Lowest level of a quantum-well structure with 100 meV barriers

In this cross-section the outer rectangles reach to infinity. The inner columns are 8, 4 and 4 nm wide, and the inner rows, from the top, 4, 8 and 3 nm high.

  1   [2]   3    4    5
  6   [7]  [8]  [9]  10
[11] [12] [13] [14]  15
 16  [17]  18  [19]  20
 21   22   23   24   25

Brackets mark the well material, with V = 0 and effective mass m = 0.06. Elsewhere V = 100 meV and m = 0.067. Bound the lowest level E of −∇·c∇ + V in the plane, where c = (38.1/m) meV·nm², and its binding energy below the continuum of the quantum wells. Then bound the probabilities of some well-occupied rectangles.

Bounds, including those on the binding energy and probabilities, are rounded outwards (lower ones down, upper ones up). Gaps, binding energies and the probabilities' ranges come from the printed bounds.

In meV and nm, c = 635.0 in the well and 568.7 outside. Motion along any one column or row costs at least that line's one-dimensional lowest level ε.

line | well widths | ε ≥
column 1, 6, 11, 16, 21 | 8 nm | 33.8
column 2, 7, 12, 17, 22 | unbounded | 0
column 3, 8, 13, 18, 23 | 12 nm | 20.5
column 4, 9, 14, 19, 24 | 15 nm | 15
column 5, 10, 15, 20, 25 | no well | 100
row 1, 2, 3, 4, 5 | 8 nm | 33.8
row 6, 7, 8, 9, 10 | 16 nm | 13.6
row 11, 12, 13, 14, 15 | unbounded | 0
row 16, 17, 18, 19, 20 | 8 nm and 4 nm | 32.6
row 21, 22, 23, 24, 25 | no well | 100

The outermost lines put the continuum's edge between 33.8493 and 33.8494. With ε as the potential along the other axis, and the smaller c throughout, the adiabatic bound is E ≥ 16.5 by columns and 16.8 by rows. Hard walls around a 16×12 nm rectangle give E ≤ 635.0×25π²/2304 ≤ 68.1, too high to show binding.

Hersch's method gives each shared border its own number p, and adds p∫ψ² over that border to the energy on one side and −p∫ψ² on the other, which changes nothing in total. Each rectangle then separates into intervals with these Robin coefficients at their ends (c∂ψ/∂n + pψ = 0), and E is at least the lowest rectangle's level. The table gives each interval's two coefficients and its ground state, with rounded constants and coordinates measured within the rectangle, and adds up the exact levels, each rounded down.

rectangle | x ends: ground state | y ends: ground state | level ≥
1 | (open, −199): exp(0.350x) | (−62, open): exp(−0.109y) | 100 − 69.7 − 6.8 = 23.5
2 | (199, 149): cos(0.221x − 0.96) | (−70, open): exp(−0.110y) | 31.1 − 7.8 = 23.3
3 | (−149, 97): cosh(0.276(4−x) + 0.72) | (−137, open): exp(−0.241y) | 100 − 43.4 − 33.1 = 23.5
4 | (−97, 157): sinh(0.135(4−x) + 0.53) | (−194, open): exp(−0.341y) | 100 − 10.4 − 66.2 = 23.4
5 | (−157, open): exp(−0.276x) | (−137, open): exp(−0.241y) | 100 − 43.4 − 33.1 = 23.5
6 | (open, −131): exp(0.230x) | (−148, 62): cosh(0.285(4−y) + 0.40) | 100 − 30.2 − 46.3 = 23.5
7 | (131, 40): cos(0.160x − 0.91) | (−27, 70): cos(0.106y + 0.38) | 16.3 + 7.1 = 23.4
8 | (−40, 91): cos(0.0999x + 0.56) | (−28, 137): cos(0.164y + 0.26) | 6.3 + 17.1 = 23.4
9 | (−91, 227): sin(0.0424(4−x) + 0.12) | (−33, 194): sin(0.187(4−y) + 0.55) | 1.1 + 22.3 = 23.4
10 | (−227, open): exp(−0.399x) | (−34, 137): sin(0.157(4−y) + 0.58) | 100 − 90.7 + 14.0 = 23.3
11 | (open, −66): exp(0.104x) | (187, 148): cos(0.219y − 0.93) | −6.9 + 30.3 = 23.4
12 | (66, 30): cos(0.129x − 0.68) | (103, 27): cos(0.142y − 0.85) | 10.5 + 12.8 = 23.3
13 | (−30, 75): cos(0.105x + 0.42) | (165, 28): sin(0.161y + 0.55) | 7.0 + 16.3 = 23.3
14 | (−75, 225): sin(0.114(4−x) + 0.31) | (130, 33): cos(0.155y − 0.92) | 8.2 + 15.3 = 23.5
15 | (−225, open): exp(−0.396x) | (87, 34): cos(0.148y − 0.80) | 100 − 89.1 + 12.4 = 23.3
16 | (open, −92): exp(0.162x) | (188, −187): sinh(0.329y + 2.9) | 100 − 14.9 − 61.4 = 23.7
17 | (92, 95): cos(0.175x − 0.69) | (231, −103): sin(0.0825y + 0.22) | 19.4 + 4.3 = 23.7
18 | (−95, 0): cosh(0.230(4−x)) | (181, −165): sinh(0.284y + 1.4) | 100 − 30.2 − 46.0 = 23.8
19 | (0, 208): cos(0.236x) | (229, −130): sinh(0.138y + 0.40) | 35.4 − 12.1 = 23.3
20 | (−208, open): exp(−0.366x) | (160, −87): sinh(0.0151y + 0.054) | 100 − 76.1 − 0.2 = 23.7
21 | (open, −90): exp(0.158x) | (open, −188): exp(0.331y) | 100 − 14.3 − 62.2 = 23.5
22 | (90, 79): cos(0.175x − 0.73) | (open, −231): exp(0.406y) | 100 + 17.5 − 93.9 = 23.6
23 | (−79, 28): cosh(0.182(4−x) + 0.28) | (open, −181): exp(0.318y) | 100 − 18.9 − 57.7 = 23.4
24 | (−28, 133): cos(0.166x + 0.29) | (open, −229): exp(0.403y) | 100 + 15.7 − 92.3 = 23.4
25 | (−133, open): exp(−0.234x) | (open, −160): exp(0.281y) | 100 − 31.2 − 45.1 = 23.7

Hence E ≥ 23.3, set by rectangles 2, 10, 12, 13, 15 and 19. Subdividing tightens this. Each row below uses the optimal p on its grid for the lower bound, and Rayleigh–Ritz with piecewise biquadratic functions for the upper one. Those end in exponential tails.

parts per inner side | per open side | numbers p | lower | upper | gap/binding | time
1 | 1 | 40 | 23.47 | 24.90 | 14% | 10 ms
2 | 2 | 180 | 23.74 | 24.10 | 3.6% | 30 ms
4 | 4 | 760 | 23.849 | 23.894 | 0.45% | 80 ms
8 | 8 | 3120 | 23.8741 | 23.8840 | 0.099% | 0.4 s
16 | 17 | 13284 | 23.8811 | 23.8836 | 0.025% | 2.5 s

It binds by 9.9657 to 9.9683 meV (the table divides by the first), where the adiabatic bound allows 17.1 and the certificate 10.6.

Add a potential ±v where the ground state has probability P. As a trial state it gives E(±v) ≤ E ± vP, so with E ≤ 23.8836, Hersch's lower bounds on E(+v) and E(−v) confine P.

place | v | E(+v) ≥ | E(−v) ≥ | proved range of P | best trial state
12 | 1 | 24.1850 | 23.5577 | 30.1% to 32.6% | 31.4%
7 | 2 | 24.1330 | 23.6073 | 12.4% to 13.9% | 13.1%
13 | 2 | 24.1068 | 23.6324 | 11.1% to 12.6% | 11.9%
11 | 1 | 23.9845 | 23.7571 | 10.0% to 12.7% | 11.3%
the barrier | 2 | 24.0278 | 23.7170 | 7.2% to 8.4% | 7.8%